Three-index inequalities that P, Q and G leave violated

Example 1: SiO⁻ at 2.75 Å (doublet), in 6-31G

SiO⁻, with its nuclei 2.75 Å apart along z. We keep 11 electrons in 16 localized ROHF/6-31G orbitals of the doublet, and freeze 12 core electrons. Filled in Hartree–Fock: 1 = s(Si), 2 = σ(Si–O), 3 = s(O), 4 = px(O), 5 = py(O). Half filled: 6 = px(Si). Empty: 7 = py(Si), 8 = σ*(Si–O). Outer (empty, and beyond the valence shells): 9–12 = s, px, py, pz on Si; 13–16 = s, px, py, pz on O.

H is the Hamiltonian in these orbitals, defined by its integrals rounded to doubles, and E₀ is its lowest doublet energy, in this finite basis and not the continuum. Energies are in millihartree, measured from the Hartree–Fock energy, rounded to −363.50896 hartree. Hartree–Fock means the solution that our iterations reach, which need not be the lowest. Bounds are proved, rounding errors included, and other numbers are only computed. The bounds are rounded outwards, and the windows between them come from the printed numbers. A solve can stop short of its optimum, usually by under 0.1 millihartree, so two solves of the same program can differ slightly.

A lower bound L comes from a semidefinite program that writes H − L as a sum of squares, plus terms that vanish at this electron number and spin. The P, Q and G conditions supply the squares O†O in which O is a sum of terms a_p a_q (P), of terms a†_p a†_q (Q), or of terms a†_p a_q and a constant (G). The T2′ condition supplies (C + u)†(C + u) + (C + v)(C + v)†, whose three-body parts cancel. Here C is a sum of cubic terms a†_p a_q a_r, and u and v are sums of single annihilators. The T1 condition supplies C†C + CC† with C a sum of terms a_p a_q a_r. We take the state with S_z = S, and call cubic terms doublet or quartet as they change S_z by ½ or 3/2. The quartet part of T2′ has no u or v, so it is plain T2. The dual program minimizes the energy over one- and two-electron density matrices that give the vanishing terms a zero mean and no allowed square a negative one. No real state need have these relaxed density matrices. A square's mean is a quadratic form in its coefficients, so each condition says that this form's matrix has no negative eigenvalue. To write it, we normal-order the terms with respect to Hartree–Fock, and count distinct products of spin-orbital operators as orthonormal.

An upper bound comes from a trial state, for which we try two or more choices of orbitals and starting point, suggested by a rough solve with the whole T2′ doublet, and keep the most promising. Apart from the bound, we compute the state's second-order perturbation correction, from a random sample of its terms if there are too many to sum.

A selected-CI trial state of about 1 million determinants in atom-centred orbitals gives E₀ ≤ −256.6, and second-order perturbation theory would lower its energy by less than 0.01. P, Q and G give E₀ ≥ −315.0, so the window between the bounds is 58.4 wide.

We show by hand that no state has the relaxed density matrices of P, Q and G. Any C that is cubic in creators and annihilators has {C†, C} = C†C + CC† ≥ 0, and this anticommutator is at most a two-electron operator. To find short C that violate it, we take the terms that weigh most in the lowest eigenvectors of the T1 and T2 matrices, up to 900 for each spin and symmetry, and run a beam search over sums of up to four of them. Here are a few, picked for both violation and variety, with their coefficients rounded to integers. Spin orbitals are written as an orbital's number and a spin, n is a†a, and means are in thousandths. Everything is real, so ⟨{B†, A}⟩ = ⟨{A†, B}⟩.

Inequality 1 is of type T1, on 4 = px(O) and 6 = px(Si).
Let C = a6↓ a4↓ a6↑.
{C†, C} = 1 − n6↑ − n4↓ − n6↓ + n4↓ n6↑ + n6↑ n6↓ + n4↓ n6↓
operator | trial state | relaxed
n6↑ | 888.2 | 753.3
n4↓ | 972.4 | 816.1
n6↓ | 124.2 | 171.0
n4↓ n6↑ | 862.3 | 665.1
n6↑ n6↓ | 18.6 | 21.1
n4↓ n6↓ | 106.0 | 34.7
At the relaxed density matrices:
⟨{C†, C}⟩ = 1000 − 753.3 − 816.1 − 171.0 + 665.1 + 21.1 + 34.7 = −19.5
That is negative, where the trial state gives 2.1. Imposing T1 on this triple of orbitals, with every choice of spins, raises the lower bound by 0.06.

Inequality 2 is of type T2, on 4 = px(O), 6 = px(Si) and 7 = py(Si).
Let C = a†7↑ a6↓ a4↓.
{C†, C} = n7↑ − n4↓ n7↑ − n6↓ n7↑ + n4↓ n6↓
operator | trial state | relaxed
n7↑ | 649.4 | 737.5
n4↓ n7↑ | 640.6 | 641.9
n6↓ n7↑ | 100.1 | 141.7
n4↓ n6↓ | 106.0 | 34.7
At the relaxed density matrices:
⟨{C†, C}⟩ = 737.5 − 641.9 − 141.7 + 34.7 = −11.4
That is negative, where the trial state gives 14.7. Imposing T2′ on this triple of orbitals, with every choice of spins and any u and v, raises the lower bound by 0.01.

Inequality 3 is of type T2, on 4 = px(O), 5 = py(O), 6 = px(Si) and 7 = py(Si).
Let A = a†7↓ a6↓ a6↑ and B = a†5↓ a4↓ a6↑.
{A†, A} = n7↓ + n6↑ n6↓ − n6↑ n7↓ − n6↓ n7↓
{B†, B} = n5↓ + n4↓ n6↑ − n5↓ n6↑ − n4↓ n5↓
{A†, B} = a†5↓ a†6↓ a7↓ a4↓
operator | trial state | relaxed
n7↓ | 195.2 | 165.6
n6↑ n6↓ | 18.6 | 21.1
n6↑ n7↓ | 190.2 | 140.6
n6↓ n7↓ | 6.7 | 23.8
a†5↓ a†6↓ a7↓ a4↓ | −46.8 | −85.1
n5↓ | 698.7 | 818.8
n4↓ n6↑ | 862.3 | 665.1
n5↓ n6↑ | 685.4 | 657.7
n4↓ n5↓ | 677.9 | 651.4
At the relaxed density matrices:
⟨{A†, A}⟩ = 165.6 + 21.1 − 140.6 − 23.8 = 22.3
⟨{B†, B}⟩ = 818.8 + 665.1 − 657.7 − 651.4 = 174.8
⟨{A†, B}⟩ = −85.1
Take C = 2A + B. Then ⟨{C†, C}⟩ = 4·22.3 + 174.8 − 4·85.1 = −76.4.
That is negative, where the trial state gives 78.1. Imposing T2′ on these triples of orbitals, with every choice of spins and any u and v, raises the lower bound by 0.03.

Inequality 4 is of type T1, on 5 = py(O), 7 = py(Si) and 11 = outer py(Si).
Let A = a7↓ a5↓ a7↑ and B = a11↓ a5↓ a7↑.
{A†, A} = 1 − n7↑ − n5↓ − n7↓ + n5↓ n7↑ + n7↑ n7↓ + n5↓ n7↓
{B†, B} = 1 − n7↑ − n5↓ − n11↓ + n5↓ n7↑ + n7↑ n11↓ + n5↓ n11↓
{A†, B} = −a†7↓ a11↓ + n7↑ a†7↓ a11↓ + n5↓ a†7↓ a11↓
operator | trial state | relaxed
n7↑ | 649.41 | 737.47
n5↓ | 698.72 | 818.76
n7↓ | 195.18 | 165.57
n5↓ n7↑ | 538.33 | 651.03
n7↑ n7↓ | 4.82 | 19.91
n5↓ n7↓ | 11.26 | 35.04
a†7↓ a11↓ | 26.99 | 22.89
n7↑ a†7↓ a11↓ | −0.12 | 4.03
n5↓ a†7↓ a11↓ | 0.75 | 0.80
n11↓ | 6.27 | 7.55
n7↑ n11↓ | 0.89 | 2.57
n5↓ n11↓ | 0.86 | 1.26
At the relaxed density matrices:
⟨{A†, A}⟩ = 1000 − 737.47 − 818.76 − 165.57 + 651.03 + 19.91 + 35.04 = −15.82
⟨{B†, B}⟩ = 1000 − 737.47 − 818.76 − 7.55 + 651.03 + 2.57 + 1.26 = 91.08
⟨{A†, B}⟩ = −22.89 + 4.03 + 0.80 = −18.06
Take C = 4A + B. Then ⟨{C†, C}⟩ = −16·15.82 + 91.08 − 8·18.06 = −306.52.
That is negative, where the trial state gives 152.40. Imposing T1 on these triples of orbitals, with every choice of spins, raises the lower bound by 0.07.

Inequality 5 is of type T1, on 4 = px(O), 5 = py(O), 6 = px(Si) and 7 = py(Si).
Let A = a6↓ a5↓ a4↓ and B = a7↓ a6↓ a4↓.
{A†, A} = 1 − n4↓ − n5↓ − n6↓ + n4↓ n5↓ + n4↓ n6↓ + n5↓ n6↓
{B†, B} = 1 − n4↓ − n6↓ − n7↓ + n4↓ n6↓ + n4↓ n7↓ + n6↓ n7↓
{A†, B} = a†5↓ a7↓ − n4↓ a†5↓ a7↓ − n6↓ a†5↓ a7↓
operator | trial state | relaxed
n4↓ | 972.4 | 816.1
n5↓ | 698.7 | 818.8
n6↓ | 124.2 | 171.0
n4↓ n5↓ | 677.9 | 651.4
n4↓ n6↓ | 106.0 | 34.7
n5↓ n6↓ | 24.2 | 119.8
a†5↓ a7↓ | 121.8 | 115.6
n4↓ a†5↓ a7↓ | 117.2 | 82.1
n6↓ a†5↓ a7↓ | 6.2 | 20.8
n7↓ | 195.2 | 165.6
n4↓ n7↓ | 190.0 | 114.8
n6↓ n7↓ | 6.7 | 23.8
At the relaxed density matrices:
⟨{A†, A}⟩ = 1000 − 816.1 − 818.8 − 171.0 + 651.4 + 34.7 + 119.8 = 0.0
⟨{B†, B}⟩ = 1000 − 816.1 − 171.0 − 165.6 + 34.7 + 114.8 + 23.8 = 20.6
⟨{A†, B}⟩ = 115.6 − 82.1 − 20.8 = 12.7
Take C = 2A − B. Then ⟨{C†, C}⟩ = 4·0.0 + 20.6 − 4·12.7 = −30.2.
That is negative, where the trial state gives 68.5. Imposing T1 on these triples of orbitals, with every choice of spins, raises the lower bound by less than 0.01.

Inequality 6 is of type T2, on 5 = py(O), 6 = px(Si), 7 = py(Si) and 11 = outer py(Si).
Let A = a†6↑ a7↓ a5↓, B = a†6↑ a11↓ a5↓ and D = a†7↑ a6↓ a5↓.
{A†, A} = n6↑ − n5↓ n6↑ − n6↑ n7↓ + n5↓ n7↓
{B†, B} = n6↑ − n5↓ n6↑ − n6↑ n11↓ + n5↓ n11↓
{D†, D} = n7↑ − n5↓ n7↑ − n6↓ n7↑ + n5↓ n6↓
{A†, B} = −n6↑ a†7↓ a11↓ + n5↓ a†7↓ a11↓
{A†, D} = −a†7↑ a†7↓ a6↓ a6↑
{B†, D} = −a†7↑ a†11↓ a6↓ a6↑
operator | trial state | relaxed
n6↑ | 888.17 | 753.31
n5↓ n6↑ | 685.37 | 657.69
n6↑ n7↓ | 190.20 | 140.60
n5↓ n7↓ | 11.26 | 35.04
n6↑ a†7↓ a11↓ | 26.47 | 18.59
n5↓ a†7↓ a11↓ | 0.75 | 0.80
a†7↑ a†7↓ a6↓ a6↑ | −1.37 | −5.39
n6↑ n11↓ | 5.76 | 4.37
n5↓ n11↓ | 0.86 | 1.26
a†7↑ a†11↓ a6↓ a6↑ | −0.19 | −2.08
n7↑ | 649.41 | 737.47
n5↓ n7↑ | 538.33 | 651.03
n6↓ n7↑ | 100.08 | 141.67
n5↓ n6↓ | 24.17 | 119.75
At the relaxed density matrices:
⟨{A†, A}⟩ = 753.31 − 657.69 − 140.60 + 35.04 = −9.94
⟨{B†, B}⟩ = 753.31 − 657.69 − 4.37 + 1.26 = 92.51
⟨{D†, D}⟩ = 737.47 − 651.03 − 141.67 + 119.75 = 64.52
⟨{A†, B}⟩ = −18.59 + 0.80 = −17.79
⟨{A†, D}⟩ = 5.39
⟨{B†, D}⟩ = 2.08
Take C = 8A + B − D. Then ⟨{C†, C}⟩ = −64·9.94 + 92.51 + 64.52 − 16·17.79 − 16·5.39 − 2·2.08 = −854.17.
That is negative, where the trial state gives 1326.29. Imposing T2′ on these triples of orbitals, with every choice of spins and any u and v, raises the lower bound by 0.02.

Inequality 7 is of type T2, on 4 = px(O), 5 = py(O), 6 = px(Si), 7 = py(Si), 11 = outer py(Si), 14 = outer px(O) and 15 = outer py(O).
Let A = a†6↓ a7↓ a7↑, B = a†4↓ a5↓ a7↑, D = a†14↓ a15↓ a7↑ and F = a†6↓ a7↓ a11↑.
{A†, A} = n6↓ − n6↓ n7↑ + n7↑ n7↓ − n6↓ n7↓
{B†, B} = n4↓ − n4↓ n7↑ + n5↓ n7↑ − n4↓ n5↓
{D†, D} = n14↓ − n7↑ n14↓ + n7↑ n15↓ − n14↓ n15↓
{F†, F} = n6↓ − n6↓ n11↑ + n7↓ n11↑ − n6↓ n7↓
{A†, B} = a†4↓ a†7↓ a6↓ a5↓
{A†, D} = a†7↓ a†14↓ a15↓ a6↓
{A†, F} = −n6↓ a†7↑ a11↑ + n7↓ a†7↑ a11↑
{B†, D} = a†5↓ a†14↓ a15↓ a4↓
{B†, F} = 0
{D†, F} = 0
operator | trial state | relaxed
n6↓ | 124.16 | 171.04
n6↓ n7↑ | 100.08 | 141.67
n7↑ n7↓ | 4.82 | 19.91
n6↓ n7↓ | 6.73 | 23.84
a†4↓ a†7↓ a6↓ a5↓ | −46.75 | −85.13
a†7↓ a†14↓ a15↓ a6↓ | −0.46 | −0.71
n6↓ a†7↑ a11↑ | 13.12 | 20.64
n7↓ a†7↑ a11↑ | 0.03 | 1.73
n4↓ | 972.44 | 816.06
n4↓ n7↑ | 640.58 | 641.89
n5↓ n7↑ | 538.33 | 651.03
n4↓ n5↓ | 677.92 | 651.42
a†5↓ a†14↓ a15↓ a4↓ | −4.62 | −7.26
n14↓ | 9.46 | 9.51
n7↑ n14↓ | 6.29 | 5.54
n7↑ n15↓ | 4.87 | 4.79
n14↓ n15↓ | 0.66 | 0.96
n6↓ n11↑ | 2.43 | 3.94
n7↓ n11↑ | 1.32 | 4.23
At the relaxed density matrices:
⟨{A†, A}⟩ = 171.04 − 141.67 + 19.91 − 23.84 = 25.44
⟨{B†, B}⟩ = 816.06 − 641.89 + 651.03 − 651.42 = 173.78
⟨{D†, D}⟩ = 9.51 − 5.54 + 4.79 − 0.96 = 7.80
⟨{F†, F}⟩ = 171.04 − 3.94 + 4.23 − 23.84 = 147.49
⟨{A†, B}⟩ = −85.13
⟨{A†, D}⟩ = −0.71
⟨{A†, F}⟩ = −20.64 + 1.73 = −18.91
⟨{B†, D}⟩ = −7.26
Take C = 5A + 2B + D + F. Then ⟨{C†, C}⟩ = 25·25.44 + 4·173.78 + 7.80 + 147.49 − 20·85.13 − 10·0.71 − 10·18.91 − 4·7.26 = −441.43.
That is negative, where the trial state gives 358.05. Imposing T2′ on these triples of orbitals, with every choice of spins and any u and v, raises the lower bound by 0.04.

Now we try longer operators. For each condition below we find the lowest eigenvector of its whole matrix at the relaxed density matrices of P, Q and G. We rank its cubic terms by their squared coefficient times their diagonal element's height above that eigenvalue. We take the highest, with every choice of spins on the same orbitals, and impose the condition on those alone, with any u and v for T2′. The eigenvalues are those of that smaller matrix, in thousandths. A negative eigenvalue is a violation, and any above −0.05 is shown as 0.

T1 doublet:
cubic terms | lowest eigenvalue | fifth | E₀ ≥ | gain
30 | −24.0 | 0 | −314.8 | 0.2
102 | −27.8 | −1.9 | −314.6 | 0.4
302 | −29.8 | −6.5 | −314.3 | 0.7
3840 (all) | −30.1 | −17.5 | −306.3 | 8.7

T1 quartet:
cubic terms | lowest eigenvalue | fifth | E₀ ≥ | gain
20 | −7.4 | 0 | −314.9 | 0.1
60 | −7.7 | 0 | −314.9 | 0.1
1120 (all) | −7.8 | −5.6 | −314.6 | 0.4

T2 quartet:
cubic terms | lowest eigenvalue | fifth | E₀ ≥ | gain
20 | −15.8 | 0 | −314.9 | 0.1
60 | −16.9 | 0 | −314.9 | 0.1
200 | −17.5 | −6.8 | −314.8 | 0.2
3840 (all) | −17.6 | −15.8 | −307.0 | 8.0

T2′ doublet:
cubic terms | lowest eigenvalue | fifth | E₀ ≥ | gain
44 | −10.7 | 0 | −314.9 | 0.1
114 | −28.6 | −10.1 | −313.9 | 1.1
318 | −49.8 | −22.5 | −311.6 | 3.4
910 | −56.5 | −30.4 | −307.8 | 7.2
12032 (all) | −59.1 | −48.8 | −268.2 | 46.8

Example 2: the radical cation of borinic acid with its O–H5 bond stretched to 1.10 Å, in 6-31G

The definitions and methods carry over from above, with every symbol now referring to this example.

BH₃O⁺, the radical cation of borinic acid (SMILES BO), with its O–H5 bond stretched from 0.96 to 1.10 Å. Its nuclei are fixed at these points, in Å:
B 0 0 0.673
O 0 0 −0.564
H3 0 −0.956 1.406
H4 0 0.956 1.406
H5 0 0 −1.664
We keep 11 electrons in 22 localized ROHF/6-31G orbitals of the doublet, and freeze 4 core electrons. Filled in Hartree–Fock: 1 = σ(B–O), 2 = πy(B–O), 3 = σ(H3–B–H4), 4 = px(O), 5 = σ(O–H5). Half filled: 6 = py(B) − py(O) − s(H3) + s(H4). Empty: 7 = px(B), 8 = σ*(B–O), 9 = σ*(B–H3), 10 = σ*(B–H4), 11 = σ*(O–H5). Outer (empty, and beyond the valence shells): 12–15 = s, px, py, pz on B; 16–19 = s, px, py, pz on O; 20 = s on H3; 21 = s on H4; 22 = s on H5.

Energies are in millihartree, measured from the Hartree–Fock energy, rounded to −100.86158 hartree.

A selected-CI trial state of about 1 million determinants in natural orbitals gives E₀ ≤ −208.9, and second-order perturbation theory would lower its energy by 0.19. P, Q and G give E₀ ≥ −251.0, so the window between the bounds is 42.1 wide.

Inequality 1 is of type T1, on 2 = πy(B–O), 4 = px(O) and 7 = px(B).
Let C = a7↓ a4↓ a2↓.
{C†, C} = 1 − n2↓ − n4↓ − n7↓ + n2↓ n4↓ + n2↓ n7↓ + n4↓ n7↓
operator | trial state | relaxed
n2↓ | 964.86 | 950.66
n4↓ | 975.92 | 961.85
n7↓ | 19.31 | 26.31
n2↓ n4↓ | 947.01 | 920.44
n2↓ n7↓ | 13.57 | 16.71
n4↓ n7↓ | 2.81 | 1.03
At the relaxed density matrices:
⟨{C†, C}⟩ = 1000 − 950.66 − 961.85 − 26.31 + 920.44 + 16.71 + 1.03 = −0.64
That is negative, where the trial state gives 3.30. Imposing T1 on this triple of orbitals, with every choice of spins, raises the lower bound by less than 0.01.

Inequality 2 is of type T2, on 2 = πy(B–O), 3 = σ(H3–B–H4), 4 = px(O), 6 = py(B) − py(O) − s(H3) + s(H4) and 7 = px(B).
Let A = a†3↑ a4↓ a2↓ and B = a†3↑ a7↓ a6↓.
{A†, A} = n3↑ − n2↓ n3↑ − n3↑ n4↓ + n2↓ n4↓
{B†, B} = n3↑ − n3↑ n6↓ − n3↑ n7↓ + n6↓ n7↓
{A†, B} = a†2↓ a†4↓ a7↓ a6↓
operator | trial state | relaxed
n3↑ | 986.66 | 979.93
n2↓ n3↑ | 954.03 | 943.33
n3↑ n4↓ | 963.61 | 953.37
n2↓ n4↓ | 947.01 | 920.44
a†2↓ a†4↓ a7↓ a6↓ | −63.12 | −78.58
n3↑ n6↓ | 29.52 | 34.61
n3↑ n7↓ | 17.14 | 15.56
n6↓ n7↓ | 5.05 | 10.77
At the relaxed density matrices:
⟨{A†, A}⟩ = 979.93 − 943.33 − 953.37 + 920.44 = 3.67
⟨{B†, B}⟩ = 979.93 − 34.61 − 15.56 + 10.77 = 940.53
⟨{A†, B}⟩ = −78.58
Take C = 10A + B. Then ⟨{C†, C}⟩ = 100·3.67 + 940.53 − 20·78.58 = −264.07.
That is negative, where the trial state gives 1285.65. Imposing T2′ on these triples of orbitals, with every choice of spins and any u and v, raises the lower bound by 0.02.

Inequality 3 is of type T1, on 4 = px(O), 7 = px(B) and 17 = outer px(O).
Let A = a7↓ a4↓ a4↑ and B = a17↓ a7↓ a17↑.
{A†, A} = 1 − n4↑ − n4↓ − n7↓ + n4↑ n4↓ + n4↑ n7↓ + n4↓ n7↓
{B†, B} = 1 − n17↑ − n7↓ − n17↓ + n7↓ n17↑ + n17↑ n17↓ + n7↓ n17↓
{A†, B} = −a†4↑ a†4↓ a17↓ a17↑
operator | trial state | relaxed
n4↑ | 975.63 | 968.28
n4↓ | 975.92 | 961.85
n7↓ | 19.31 | 26.31
n4↑ n4↓ | 958.94 | 939.80
n4↑ n7↓ | 13.61 | 15.58
n4↓ n7↓ | 2.81 | 1.03
a†4↑ a†4↓ a17↓ a17↑ | −32.72 | −37.45
n17↑ | 5.61 | 6.75
n17↓ | 5.38 | 6.20
n7↓ n17↑ | 0.84 | 2.15
n17↑ n17↓ | 1.23 | 1.99
n7↓ n17↓ | 0.03 | 0.32
At the relaxed density matrices:
⟨{A†, A}⟩ = 1000 − 968.28 − 961.85 − 26.31 + 939.80 + 15.58 + 1.03 = −0.03
⟨{B†, B}⟩ = 1000 − 6.75 − 26.31 − 6.20 + 2.15 + 1.99 + 0.32 = 965.20
⟨{A†, B}⟩ = 37.45
Take C = 20A − B. Then ⟨{C†, C}⟩ = −400·0.03 + 965.20 − 40·37.45 = −544.80.
That is negative, where the trial state gives 1463.00. Imposing T1 on these triples of orbitals, with every choice of spins, raises the lower bound by 0.02.

Inequality 4 is of type T2, on 5 = σ(O–H5), 6 = py(B) − py(O) − s(H3) + s(H4) and 11 = σ*(O–H5).
Let A = a†6↓ a5↓ a11↑ and B = a†6↓ a11↓ a5↑.
{A†, A} = n6↓ + n5↓ n11↑ − n6↓ n11↑ − n5↓ n6↓
{B†, B} = n6↓ − n5↑ n6↓ + n5↑ n11↓ − n6↓ n11↓
{A†, B} = a†11↑ a†5↓ a11↓ a5↑
operator | trial state | relaxed
n6↓ | 31.92 | 47.60
n5↓ n11↑ | 4.61 | 5.27
n6↓ n11↑ | 1.80 | 9.60
n5↓ n6↓ | 30.26 | 43.03
a†11↑ a†5↓ a11↓ a5↑ | 2.84 | 2.25
n5↑ n6↓ | 30.35 | 42.23
n5↑ n11↓ | 4.81 | 4.72
n6↓ n11↓ | 0.59 | 4.75
At the relaxed density matrices:
⟨{A†, A}⟩ = 47.60 + 5.27 − 9.60 − 43.03 = 0.24
⟨{B†, B}⟩ = 47.60 − 42.23 + 4.72 − 4.75 = 5.34
⟨{A†, B}⟩ = 2.25
Take C = 2A − B. Then ⟨{C†, C}⟩ = 4·0.24 + 5.34 − 4·2.25 = −2.70.
That is negative, where the trial state gives 12.31. Imposing T2′ on these triples of orbitals, with every choice of spins and any u and v, raises the lower bound by less than 0.01.

Inequality 5 is of type T2, on 2 = πy(B–O), 4 = px(O) and 7 = px(B).
Let A = a†7↑ a7↓ a4↓ and B = a†2↑ a4↓ a2↓.
{A†, A} = n7↑ − n4↓ n7↑ − n7↑ n7↓ + n4↓ n7↓
{B†, B} = n2↑ − n2↑ n2↓ − n2↑ n4↓ + n2↓ n4↓
{A†, B} = a†2↑ a†7↓ a2↓ a7↑
operator | trial state | relaxed
n7↑ | 19.94 | 30.92
n4↓ n7↑ | 14.08 | 17.94
n7↑ n7↓ | 5.86 | 13.73
n4↓ n7↓ | 2.81 | 1.03
a†2↑ a†7↓ a2↓ a7↑ | −1.16 | −3.50
n2↑ | 987.09 | 982.83
n2↑ n2↓ | 956.56 | 942.77
n2↑ n4↓ | 965.08 | 953.49
n2↓ n4↓ | 947.01 | 920.44
At the relaxed density matrices:
⟨{A†, A}⟩ = 30.92 − 17.94 − 13.73 + 1.03 = 0.28
⟨{B†, B}⟩ = 982.83 − 942.77 − 953.49 + 920.44 = 7.01
⟨{A†, B}⟩ = −3.50
Take C = 2A + B. Then ⟨{C†, C}⟩ = 4·0.28 + 7.01 − 4·3.50 = −5.87.
That is negative, where the trial state gives 19.06. Imposing T2′ on these triples of orbitals, with every choice of spins and any u and v, raises the lower bound by less than 0.01.

Inequality 6 is of type T2, on 2 = πy(B–O), 3 = σ(H3–B–H4), 4 = px(O), 6 = py(B) − py(O) − s(H3) + s(H4) and 7 = px(B).
Let A = a†4↓ a6↓ a3↑, B = a†3↓ a2↓ a7↑ and D = a†7↓ a2↓ a3↑.
{A†, A} = n4↓ − n3↑ n4↓ + n3↑ n6↓ − n4↓ n6↓
{B†, B} = n3↓ + n2↓ n7↑ − n3↓ n7↑ − n2↓ n3↓
{D†, D} = n7↓ + n2↓ n3↑ − n3↑ n7↓ − n2↓ n7↓
{A†, B} = 0
{A†, D} = −a†6↓ a†7↓ a4↓ a2↓
{B†, D} = −a†7↑ a†7↓ a3↓ a3↑
operator | trial state | relaxed
n4↓ | 975.92 | 961.85
n3↑ n4↓ | 963.61 | 953.37
n3↑ n6↓ | 29.52 | 34.61
n4↓ n6↓ | 26.20 | 36.94
a†6↓ a†7↓ a4↓ a2↓ | −63.12 | −78.58
n3↓ | 977.66 | 971.57
n2↓ n7↑ | 12.07 | 13.71
n3↓ n7↑ | 17.65 | 16.57
n2↓ n3↓ | 944.54 | 937.17
a†7↑ a†7↓ a3↓ a3↑ | −37.23 | −77.10
n7↓ | 19.31 | 26.31
n2↓ n3↑ | 954.03 | 943.33
n3↑ n7↓ | 17.14 | 15.56
n2↓ n7↓ | 13.57 | 16.71
At the relaxed density matrices:
⟨{A†, A}⟩ = 961.85 − 953.37 + 34.61 − 36.94 = 6.15
⟨{B†, B}⟩ = 971.57 + 13.71 − 16.57 − 937.17 = 31.54
⟨{D†, D}⟩ = 26.31 + 943.33 − 15.56 − 16.71 = 937.37
⟨{A†, D}⟩ = 78.58
⟨{B†, D}⟩ = 77.10
Take C = 10A + 2B − D. Then ⟨{C†, C}⟩ = 100·6.15 + 4·31.54 + 937.37 − 20·78.58 − 4·77.10 = −201.47.
That is negative, where the trial state gives 1204.47. Imposing T2′ on these triples of orbitals, with every choice of spins and any u and v, raises the lower bound by 0.02.

Inequality 7 is of type T1, on 3 = σ(H3–B–H4), 4 = px(O), 5 = σ(O–H5), 7 = px(B) and 17 = outer px(O).
Let A = a7↑ a4↑ a4↓, B = a7↑ a3↑ a3↓, D = a7↑ a5↑ a5↓ and F = a17↑ a7↑ a17↓.
{A†, A} = 1 − n4↑ − n7↑ − n4↓ + n4↑ n7↑ + n4↑ n4↓ + n4↓ n7↑
{B†, B} = 1 − n3↑ − n7↑ − n3↓ + n3↑ n7↑ + n3↑ n3↓ + n3↓ n7↑
{D†, D} = 1 − n5↑ − n7↑ − n5↓ + n5↑ n7↑ + n5↑ n5↓ + n5↓ n7↑
{F†, F} = 1 − n7↑ − n17↑ − n17↓ + n7↑ n17↑ + n7↑ n17↓ + n17↑ n17↓
{A†, B} = a†4↑ a†4↓ a3↓ a3↑
{A†, D} = a†4↑ a†4↓ a5↓ a5↑
{A†, F} = −a†4↑ a†4↓ a17↓ a17↑
{B†, D} = a†3↑ a†3↓ a5↓ a5↑
{B†, F} = −a†3↑ a†3↓ a17↓ a17↑
{D†, F} = −a†5↑ a†5↓ a17↓ a17↑
operator | trial state | relaxed
n4↑ | 975.63 | 968.28
n7↑ | 19.94 | 30.92
n4↓ | 975.92 | 961.85
n4↑ n7↑ | 2.99 | 3.97
n4↑ n4↓ | 958.94 | 939.80
n4↓ n7↑ | 14.08 | 17.94
a†4↑ a†4↓ a3↓ a3↑ | 2.11 | 4.99
a†4↑ a†4↓ a5↓ a5↑ | 1.85 | 3.78
a†4↑ a†4↓ a17↓ a17↑ | −32.72 | −37.45
n3↑ | 986.66 | 979.93
n3↓ | 977.66 | 971.57
n3↑ n7↑ | 17.62 | 19.68
n3↑ n3↓ | 972.10 | 968.39
n3↓ n7↑ | 17.65 | 16.57
a†3↑ a†3↓ a5↓ a5↑ | 0.27 | 1.03
a†3↑ a†3↓ a17↓ a17↑ | −1.45 | 0.45
n5↑ | 986.01 | 983.56
n5↓ | 984.98 | 982.16
n5↑ n7↑ | 19.04 | 26.06
n5↑ n5↓ | 978.73 | 978.37
n5↓ n7↑ | 18.91 | 25.60
a†5↑ a†5↓ a17↓ a17↑ | −5.22 | −10.95
n17↑ | 5.61 | 6.75
n17↓ | 5.38 | 6.20
n7↑ n17↑ | 0.03 | 1.30
n7↑ n17↓ | 0.81 | 2.01
n17↑ n17↓ | 1.23 | 1.99
At the relaxed density matrices:
⟨{A†, A}⟩ = 1000 − 968.28 − 30.92 − 961.85 + 3.97 + 939.80 + 17.94 = 0.66
⟨{B†, B}⟩ = 1000 − 979.93 − 30.92 − 971.57 + 19.68 + 968.39 + 16.57 = 22.22
⟨{D†, D}⟩ = 1000 − 983.56 − 30.92 − 982.16 + 26.06 + 978.37 + 25.60 = 33.39
⟨{F†, F}⟩ = 1000 − 30.92 − 6.75 − 6.20 + 1.30 + 2.01 + 1.99 = 961.43
⟨{A†, B}⟩ = 4.99
⟨{A†, D}⟩ = 3.78
⟨{A†, F}⟩ = 37.45
⟨{B†, D}⟩ = 1.03
⟨{B†, F}⟩ = −0.45
⟨{D†, F}⟩ = 10.95
Take C = 20A − 4B − 2D − F. Then ⟨{C†, C}⟩ = 400·0.66 + 16·22.22 + 4·33.39 + 961.43 − 160·4.99 − 80·3.78 − 40·37.45 + 16·1.03 − 8·0.45 + 4·10.95 = −827.61.
That is negative, where the trial state gives 1494.30. Imposing T1 on these triples of orbitals, with every choice of spins, raises the lower bound by 0.07.

Now we try longer operators.

T2′ doublet:
cubic terms | lowest eigenvalue | fifth | E₀ ≥ | gain
36 | −3.0 | 0 | −250.9 | 0.1
130 | −10.4 | −0.4 | −250.4 | 0.6
408 | −21.4 | −4.1 | −248.1 | 2.9
1100 | −25.8 | −7.6 | −244.7 | 6.3
3322 | −28.3 | −13.6 | −231.9 | 19.1
8554 | −28.9 | −16.2 | −220.1 | 30.9
31460 (all) | −28.9 | −20.3 | −210.5 | 40.5